Ten quantum particles joined as a tree with four leaves: bounds from springs

Ten distinguishable particles of mass 1 move in the three-dimensional continuum at zero total momentum. They are bonded along 1–2, 1–3, 2–5, 2–7, 2–9, 3–4, 5–6, 7–8, 9–10, and H = Σpᵢ²/2mᵢ + Σ_bonds v(r), with ħ = 1. Bound the ground-state energy E for v = −1/r and v = r⁴.

Bounds are rounded outwards (lower ones down, upper ones up), and the constants in their formulas in the safe direction. Percentages come from the printed numbers.

If the kinetic energy is at least Σap², with each p conjugate to its bond, then E is at least the sum of the lowest levels e(a) of ap² + v. The naive split divides each particle's 1/2m equally among its bonds. Any springs kr²/2 on the bonds give a split that wastes nothing: if their ground state has ⟨r²⟩ = (3/2)D on a bond, then a = kD²/2 and p = Σₗ⟨rₗ·r⟩pₗ/⟨r²⟩ (optimized Hall–Post). In the tables D, a and e are rounded down in turn, and sums count each bond of a row. For k = 1 the normal modes' z = ω² solve (z − 2)(z² − 3z + 1)²(z⁴ − 10z³ + 30z² − 28z + 5) = 0, and are 0.232, 0.382, 0.382, 1.28, 2, 2.62, 2.62, 3.18, 5.31, so Σω = ΣD ≈ 11.59.
bonds | naive a | D | a
1–2 | 1/4 + 1/8 = 3/8 | 1.21098 | 0.73323
1–3 | 1/4 + 1/4 = 1/2 | 1.28564 | 0.82643
2–5, 2–7, 2–9 | 1/8 + 1/4 = 3/8 | 1.22462 | 0.74984
3–4 | 1/4 + 1/2 = 3/4 | 1.35700 | 0.92072
5–6, 7–8, 9–10 | 1/4 + 1/2 = 3/4 | 1.35275 | 0.91496

For v = −1/r, scaling gives e(a) = −0.25/a. The best springs obey k ∝ 1/D^(3/2), solved by iteration (0.1 s) and rounded.
bond | naive e | e at k = 1 | tuned k | D | a | e
1–2 | −0.6667 | −0.3410 | 1 | 1.2273 | 0.7531 | −0.3320
1–3 | −0.5000 | −0.3026 | 0.77 | 1.4612 | 0.8220 | −0.3042
2–5 (×3) | −0.6667 | −0.3335 | 0.95 | 1.2718 | 0.7683 | −0.3254
3–4 | −0.3334 | −0.2716 | 0.58 | 1.7671 | 0.9055 | −0.2761
5–6 (×3) | −0.3334 | −0.2733 | 0.6 | 1.7228 | 0.8904 | −0.2808
Summing over bonds gives E ≥ −4.5004 (naive), −2.7356 (k = 1) and −2.7309 (tuned k). Parabolas α + 0.0256 kr²/2 that touch v lie above it, so envelope theory gives Σα + (3/2)Σω ≤ −3.6383 + 15.1554 × √0.0256, and E ≤ −1.2134. A Gaussian with variances sD has ⟨H⟩ ≤ 3.7889/s − 5.9265/√s, so E ≤ −2.3175 at s = 1.63. Write it as exp(−ρ²/4s). Any function of this hyperradius ρ sees at most −0.56132∇² − 29.930/ρ in 27 dimensions, the operator that reproduces those terms, so E ≤ −2.3607. On a tree, a product of two-body ground states has no cross terms, so E ≤ 9 e(1) ≤ −2.2500.
Thus −2.7309 ≤ E ≤ −2.3607. Relative to the best upper bound, the three splits fall short by 91%, 16% and 16%, and the envelope misses by 49%. Tuning the springs closes 1% of the gap left at k = 1.

For v = r⁴, scaling gives e(a) ≥ 3.79967 a^(2/3). The best springs obey k ∝ D, solved by iteration (0.1 s) and rounded.
bond | naive e | e at k = 1 | tuned k | D | a | e
1–2 | 1.975 | 3.0896 | 0.92 | 1.25952 | 0.72973 | 3.0797
1–3 | 2.393 | 3.3461 | 0.96 | 1.31279 | 0.82724 | 3.3483
2–5 (×3) | 1.975 | 3.1361 | 0.93 | 1.26736 | 0.74688 | 3.1278
3–4 | 3.136 | 3.5960 | 1 | 1.35851 | 0.92277 | 3.6014
5–6 (×3) | 3.136 | 3.5810 | 1 | 1.35536 | 0.91850 | 3.5903
Summing over bonds gives E ≥ 22.837 (naive), 30.1830 (k = 1) and 30.1837 (tuned k). Parabolas α + 4.05 kr²/2 that touch v lie below it, so envelope theory gives Σα + (3/2)Σω ≥ −8.574 + 17.069 × √4.05, and E ≥ 25.776. A Gaussian with variances sD has ⟨H⟩ ≤ 4.2674/s + 232.28 s², so E ≤ 30.565 at s = 0.209. Functions of its hyperradius see at most −0.63221∇² + 0.29666 ρ⁴ in 27 dimensions, so E ≤ 30.495. On a tree, a product of two-body ground states has no cross terms, so E ≤ 9 e(1) ≤ 34.198, as e(1) ≤ 3.79968.
Thus 30.1837 ≤ E ≤ 30.495. Relative to the best upper bound, the three splits fall short by 25%, 1.0% and 1.0%, and the envelope misses by 15%. Tuning the springs closes under 1% of the gap left at k = 1.